Stretching zero-point energy of 2-methylaziridine

Consider the 7 bonds to hydrogen of 2-methylaziridine (SMILES CC1CN1), leaving out all other motion: 1 is C–H (1.103 Å, a = 1.94 Å⁻¹); 2 is C–H (1.101 Å, a = 1.93 Å⁻¹); 3 is C–H (1.103 Å, a = 1.94 Å⁻¹); 4 is C–H (1.100 Å, a = 1.96 Å⁻¹); 5 is N–H (1.021 Å, a = 2.21 Å⁻¹); 6 is C–H (1.097 Å, a = 1.95 Å⁻¹); 7 is C–H (1.097 Å, a = 1.95 Å⁻¹). With Δrᵢ a bond's extension and aᵢ its Morse parameter, let xᵢ = aᵢΔrᵢ ∈ ℝ, pᵢ = −i∂/∂xᵢ and yᵢ = 1 − exp(−xᵢ). Wilson's kinetic matrix and B3LYP/def2-SVP force constants, rounded and without couplings under 0.4%, give symmetric matrices g and f. In cm⁻¹, H = p·gp + y·fy, with

p·gp = 68.2(p₁² + p₃²) + 67.5p₂² + 69.7p₄² + 87.6p₅² + 68.9(p₆² + p₇²) − 3.3(p₁p₂ + p₁p₃) − 3.2p₂p₃ − 4.4p₆p₇,
y·fy = 35100y₁² + 35900(y₂² + y₇²) + 35000y₃² + 34600y₄² + 35200y₅² + 35800y₆² + 390y₁y₃ + 310y₂y₃ + 380y₆y₇.

Bound its lowest eigenvalue E. All claims are about this model, not about experiment.

Bounds, including any figure marked "at least", are rounded outwards (lower ones down, upper ones up); within lower bounds, ε and d·η/2 are rounded up, and the bonds' energies down. The percentages below come from the printed numbers.

Uncoupled, each bond would be a Morse oscillator with energy √(gᵢᵢfᵢᵢ) − gᵢᵢ/4, in all 1530.1475 + 1539.8042 + 1527.9419 + 1535.5141 + 1734.0954 + 1553.3227 + 1555.5146 = 10976.3404. Since |2gᵢⱼpᵢpⱼ| ≤ ε(gᵢᵢpᵢ² + gⱼⱼpⱼ²) for ε = |gᵢⱼ|/√(gᵢᵢgⱼⱼ), and likewise for f, paying for the cross terms leaves the shares (0.95, 0.951, 0.951, 1, 1, 0.968, 0.968) of the gᵢᵢ and (0.994, 0.995, 0.989, 1, 1, 0.994, 0.994) of the fᵢᵢ. So E ≥ 1487.29 + 1498.21 + 1482.14 + 1535.51 + 1734.09 + 1523.89 + 1526.04 = 10787.17, and with one quantum in bond 3 the next level is at least 13654.16.

Completing a square with any vector field F(x) gives p·gp ≥ div F − F·g⁻¹F. Take F = N(y − η) for a matrix N with diagonal d, so that div F = Σdᵢ(1 − yᵢ), and put η = f⁻¹d/2. What remains is a quadratic form, and

E ≥ tr N − d·η/2 whenever f − Nᵀg⁻¹N ⪰ 0.

For N = diag(1513.3, 1522.3, 1515, 1552.9, 1755.9, 1549.3, 1551.5) that matrix has the pivots 1480, 1040, 7.28, 1.74, 3.83, 927, 3.80, and E ≥ 10960.2 − 121.20. The choice N = √(gf) makes the matrix vanish. Its trace is half the sum of the harmonic frequencies 3033.3, 3100.8, 3105.9, 3119.1, 3143.6, 3184.7, 3512.0, which before their rounding is at least 11099.661. It has d = (1546.91, 1556.41, 1544.67, 1552.94, 1756.00, 1570.28, 1572.47) and η = (0.0219, 0.0216, 0.0218, 0.0224, 0.0249, 0.0218, 0.0218), whose unrounded values give d·η/2 ≤ 124.202.

From above, take the product of exp(−bᵢ(1 − mᵢ)xᵢ + bᵢyᵢ), with b = (22.69, 23.06, 22.65, 22.28, 20.05, 22.79, 22.83) and means ⟨y⟩ = m = (0.0219, 0.0216, 0.0219, 0.0224, 0.0249, 0.0218, 0.0218). Its energy is 5426.44 (kinetic) + 5426.28 (variances) + 124.14 (m·fm). Ritz's method multiplies it by polynomials in y. Each distance below is to the best opposite bound, 10975.470355 or 10975.470357, relative to the anharmonic correction 124.202.

method | bound | distance | time
N diagonal | ≥ 10839.00 | 110% | 30 ms
N on bonds that meet (15 entries) | ≥ 10975.459 | 0.0091% | 30 ms
N full (49 entries) | ≥ 10975.459 | 0.0091% | 10 ms
degree 0 (1 function) | ≤ 10976.9 | 1.2% | 40 ms
degree 2 (36 functions) | ≤ 10975.492 | 0.017% | 50 ms
degree 4 (330 functions) | ≤ 10975.470388 | 2.7×10⁻⁵% | 70 ms
degree 6 (1716 functions) | ≤ 10975.470357 | 1.6×10⁻⁶% | 100 ms

Temple's inequality, with the variance 0.001978 at degree 6 and the next level's bound 13654.16, gives E ≥ 10975.470355. That beats the full N. So 10975.470355 ≤ E ≤ 10975.470357 for 2-methylaziridine, and the uncoupled value is too high by at least 0.87.

Forcing some entries of N to zero, and maximizing its trace again, shows what the 5 kinds of pair with the largest |NᵢⱼNⱼᵢ| are worth; the loss is the fall in the lower bound. Couplings are relative to the geometric mean of the diagonal, and the correlation of the y's is the Ritz state's.

pairs | bonds | in g | in f | correlation | loss
(6,7) | C–H, C–H | −0.032 | 0.005 | −0.018 | 41
(1,2) | C–H, C–H | −0.024 | 0 | −0.012 | 37
(2,3) | C–H, C–H | −0.024 | 0.004 | −0.014 | 29
(1,3) | C–H, C–H | −0.024 | 0.006 | −0.015 | 28
(1,4) | C–H, C–H | 0 | 0 | 0.000 | <0.3

For other masses, recalculate the full N, and the Ritz value at degree 6 with b and m adapted to the new g. A deuteron on bond 1 makes g₁₁ = 36.75 and 10571.546 ≤ E ≤ 10571.559. A deuteron on bond 2 makes g₂₂ = 36.37 and 10568.920 ≤ E ≤ 10568.932. A deuteron on bond 3 makes g₃₃ = 36.75 and 10572.090 ≤ E ≤ 10572.102. A deuteron on bond 4 makes g₄₄ = 37.6 and 10571.142 ≤ E ≤ 10571.153. A deuteron on bond 5 makes g₅₅ = 46.78 and 10512.890 ≤ E ≤ 10512.901. A deuteron on bond 6 makes g₆₆ = 37.12 and 10565.341 ≤ E ≤ 10565.353. A deuteron on bond 7 makes g₇₇ = 37.12 and 10564.758 ≤ E ≤ 10564.770. In this model deuterium therefore prefers bond 5 (N–H), by at least 51 cm⁻¹.

Gaps and ratios use the printed bounds unless stated. Intermediate decimals and uncertified values are each rounded from full precision. The final lower bound is from Temple's inequality.